Quantum Max Cut on a graph with 13 vertices and 18 edges

On 13 qubits, hᵢⱼ = (1 − SWAPᵢⱼ)/2 projects on a singlet. Bound the top eigenvalue λ of Σ hᵢⱼ over the 18 edges 1–2, 1–4, 2–3, 2–9, 3–4, 4–5, 4–12, 5–6, 5–8, 5–12, 6–7, 7–8, 7–9, 9–10, 10–11, 10–13, 11–12, 12–13.

Bounds are rounded outwards (lower ones down, upper ones up). Percentages come from the printed bounds, and the share of λ that the matching achieves is rounded down.

Any state's score bounds λ from below. A maximum cut, {1,3,5,7,9,11,13} | {2,4,6,8,10,12}, misses 4–12, 7–9, and scores 16/2 as a product state. Singlets on the matching 2–9, 3–4, 5–8, 6–7, 10–13, 11–12 leave 1/4 on the other edges, and score 6 + 12/4 = 9.

From above, a star of d edges has Σh ≤ (d+1)/2, so the positive parts of 2⟨h⟩ − 1 form a fractional matching. Its dual, yᵢ + yⱼ ≥ 1 with y = 1 on {2,4,5,7,10,12} (0 elsewhere), gives λ ≤ (18 + 6)/2 = 12.

Squares of Hermitian operators are nonnegative, and expand by h² = h and {hᵢⱼ, hᵢₖ} = (hᵢⱼ + hᵢₖ − hⱼₖ)/2. Images are under the 48 symmetries generated by (11 13), (6 8), (5 12)(6 11)(7 10)(8 13), (1 3) and (1 6)(2 7)(3 8)(4 5).
  (2 − (h₁,₂ + h₂,₃ + h₂,₉))² = 4 − 2(h₁,₂ + h₂,₃ + h₂,₉) − 0.5(h₁,₃ + h₁,₉ + h₃,₉), weight 85, 3 images
  (9 − 5(h₁,₄ + h₃,₄) − 2(h₄,₅ + h₄,₁₂))² = 81 − 42.5(h₁,₄ + h₃,₄) − 20(h₄,₅ + h₄,₁₂) − 12.5h₁,₃ − 5(h₁,₅ + h₁,₁₂ + h₃,₅ + h₃,₁₂) − 2h₅,₁₂, weight 4, 3 images
The weighted sum is ≥ 0, with constant 3×85×4 + 3×4×81 = 1992. Dropping non-edges, each coefficient of −h should reach 170:
  1–2, 2–3, 6–7, 7–8, 10–11, 10–13: 85×2 = 170
  1–4, 3–4, 5–6, 5–8, 11–12, 12–13: 4×42.5 = 170
  2–9, 7–9, 9–10: 85×2 = 170
  4–5, 4–12, 5–12: 2×4×20 + 4×2 = 168, short by 2 each
Since h ≤ 1, λ ≤ (1992 + 6)/170 < 11.7530.

Diagonalization certifies 11.1295 ≤ λ ≤ 11.1296. Measured from the lower end, the stars are 7.8% off and these squares 5.6%. At level k of a hierarchy, a semidefinite program finds the best sum of squares of degree-k polynomials in Paulis or swaps:
  Pauli level 1 (13 moments): λ ≤ 15.7129, 41% off
  swap level 1 (177 moments, 0.1 s): λ ≤ 11.2609, 1.2% off
  Pauli level 2 (177 moments, 0.2 s): λ ≤ 11.1842, 0.49% off
  swap level 1 plus products of two edges (461 moments, 0.5 s): λ ≤ 11.1329, 0.031% off

Uncertified ⟨h⟩ at swap level 1 (in brackets, the top eigenstate), for one edge of each symmetry class: 0.68 (0.69) on 1–2, 0.71 (0.72) on 1–4, 0.58 (0.52) on 2–9, 0.38 (0.36) on 4–5.

Total spin 13/2 scores 0. For each lower total spin S, the top eigenvalue, and its bound from swap level 1 with ⟨hS²⟩ = S(S+1)⟨h⟩ imposed:
  S = 11/2, irrep [12,1], dimension 13 − 1 = 12: x/2 ≈ 2.841, where x³ − 10x² + 27x − 14 = 0; bound 2.985
  S = 9/2, irrep [11,2], dimension 78 − 13 = 65: 5.349; bound 5.754
  S = 7/2, irrep [10,3], dimension 286 − 78 = 208: 7.367; bound 8.043
  S = 5/2, irrep [9,4], dimension 715 − 286 = 429: 9.054; bound 9.700
  S = 3/2, irrep [8,5], dimension 1287 − 715 = 572: 10.272; bound 10.845
  S = 1/2, irrep [7,6], dimension 1716 − 1287 = 429: 11.130; bound 11.258
Only S = 1/2 has a bound reaching λ.

By the printed squares alone, the matching achieves 9/11.7530 ≥ 76.5% of λ.